Thermal magnetization of the spin-½ Heisenberg antiferromagnet in a field on the square–octagon lattice at T = 8

The infinite square–octagon lattice has sites A, B, C and D in each cell (x,y). The bonds are A–B, A–C, A–D(0,−1), B–C(−1,0), B–D, C–D and their translates, where a bare letter means cell 0. Each site has Pauli matrices σ = (X, Y, Z), and H is the sum of σᵢ·σⱼ over bonds and −2 Zᵢ over sites. Bound ⟨Z₁⟩, where spin 1 is on A, in any equilibrium state at temperature T = 8 that has all of H's symmetries.

Bounds are rounded outwards (lower ones down, upper ones up), unless marked "about". Gaps come from the printed numbers.

In equilibrium no local operator a can lower the free energy, which gives the energy–entropy balance ⟨a†[H,a]⟩/T ≥ ⟨a†a⟩ ln(⟨a†a⟩/⟨aa†⟩). The right side is convex, and so at least its tangent (1 + t)⟨a†a⟩ − c⟨aa†⟩ whenever c ≥ eᵗ.

Number the nearby sites 2 = B, 3 = C, 4 = D(0,−1), 5 = C(−1,0), 6 = D. Then [H, X₁] = −2iZ₁Y₂ + 2iY₁Z₂ − 2iZ₁Y₃ + 2iY₁Z₃ − 2iZ₁Y₄ + 2iY₁Z₄ − 4iY₁ and [H, Z₁] = −2iY₁X₂ + 2iX₁Y₂ − 2iY₁X₃ + 2iX₁Y₃ − 2iY₁X₄ + 2iX₁Y₄, and so on. Symmetry, with complex conjugation, reduces the averages needed below to m₁ = ⟨Z₁⟩, m₂ = ⟨X₁X₂⟩, m₃ = ⟨Z₁Z₂⟩, m₄ = ⟨X₁X₄⟩, m₅ = ⟨Z₁Z₄⟩, m₆ = ⟨Z₁Z₂Z₄⟩, m₇ = ⟨Z₁Z₂Z₃⟩, m₈ = ⟨Z₂Z₄⟩, m₉ = ⟨Z₂Z₃⟩, m₁₀ = ⟨X₁X₂Z₄⟩, m₁₁ = ⟨X₂X₄⟩, m₁₂ = ⟨X₂X₃⟩ and m₁₃ = ⟨X₁Z₂X₄⟩. Each inequality is scaled to whole numbers.

For a lower bound:
a = X₂ + iY₂ has ⟨a†a⟩ = 2 − 2m₁, ⟨aa†⟩ = 2 + 2m₁ and ⟨a†[H,a]⟩ = −8 + 20m₁ − 8m₂ − 8m₃ − 4m₄ − 4m₅, and with t = 1/8, c = 17/15 gives −59 + 421m₁ − 60m₂ − 60m₃ − 30m₄ − 30m₅ ≥ 0.
a = X₂ + iY₂ + Z₁X₂ + iZ₁Y₂ has ⟨a†a⟩ = 4 − 4m₃, ⟨aa†⟩ = 4 + 8m₁ + 4m₃ and ⟨a†[H,a]⟩ = −8 + 16m₁ − 32m₂ − 16m₄ − 8m₅ − 8m₆ − 8m₇ + 8m₈ + 8m₉, and with t = 1/2, c = 5/3 gives −1 + 46m₁ − 12m₂ + 38m₃ − 6m₄ − 3m₅ − 3m₆ − 3m₇ + 3m₈ + 3m₉ ≥ 0.
a = X₂ + iY₂ − X₁Z₂ − iY₁Z₂ has ⟨a†a⟩ = 4 − 4m₁ − 4m₂, ⟨aa†⟩ = 4 + 4m₁ + 4m₂ and ⟨a†[H,a]⟩ = −8 + 32m₁ − 16m₂ − 16m₃ − 16m₄ − 8m₅ − 8m₁₀ + 8m₁₁ + 8m₁₂ + 8m₁₃, and with t = 1, c = 11/4 gives 2 + 23m₁ + 17m₂ − 2m₃ − 2m₄ − m₅ − m₁₀ + m₁₁ + m₁₂ + m₁₃ ≥ 0.
Added with weights 2, 3, 9, these make −103 + 1187m₁ − 3m₂ − 24m₃ − 96m₄ − 78m₅ − 9m₆ − 9m₇ + 9m₈ + 9m₉ − 9m₁₀ + 9m₁₁ + 9m₁₂ + 9m₁₃ ≥ 0. As no m exceeds 1 in size, m₁ ≥ −170/1187, about −0.143.

For an upper bound:
a = X₂ − iY₂ has ⟨a†a⟩ = 2 + 2m₁, ⟨aa†⟩ = 2 − 2m₁ and ⟨a†[H,a]⟩ = 8 − 4m₁ − 8m₂ − 8m₃ − 4m₄ − 4m₅, and with t = 1, c = 11/4 gives 5 − 20m₁ − 2m₂ − 2m₃ − m₄ − m₅ ≥ 0.
The positive operator (1 + X₁X₃)(1 + Y₁Y₃) gives 1 + 2m₂ − m₃ ≥ 0.
The positive operator (1 − Z₃)(1 − Z₁) gives 1 − 2m₁ + m₃ ≥ 0.
The positive operator (1 − Z₄)(1 − Z₁) gives 1 − 2m₁ + m₅ ≥ 0.
Added with weights 1, 1, 3, 1, these make 10 − 28m₁ − m₄ ≥ 0. As no m exceeds 1 in size, m₁ ≤ 11/28, about 0.393.

Imposing this for every a on k connected sites, at 12 equally spaced t up to ±1.1, with stationarity and positive density matrices on k + 1 sites, is a semidefinite program. Gaps are relative to the last interval's midpoint, 0.167.
k | shapes of k sites | unknown averages | m₁ ≥ | m₁ ≤ | gap | time
1 | 1 | 5 | −0.171 | 0.373 | 326% | 0.09 s
2 | 2 | 16 | 0.094 | 0.235 | 84% | 0.3 s
3 | 2 | 99 | 0.116 | 0.217 | 60% | 4 s

At k = 3, the range is [−1.000, 1.000] without the balance inequalities, [0.105, 0.374] with only the negative t, [0.104, 0.217] with only the positive t, and [0.115, 0.221] with four t up to ±0.9. Leaving out stationarity changes neither end by as much as 0.001. At other temperatures, with the t spaced to suit, it is [0.052, 0.061] at T = 32, [0.088, 0.117] at T = 16, [0.081, 0.362] at T = 4 and [−0.020, 0.486] at T = 2.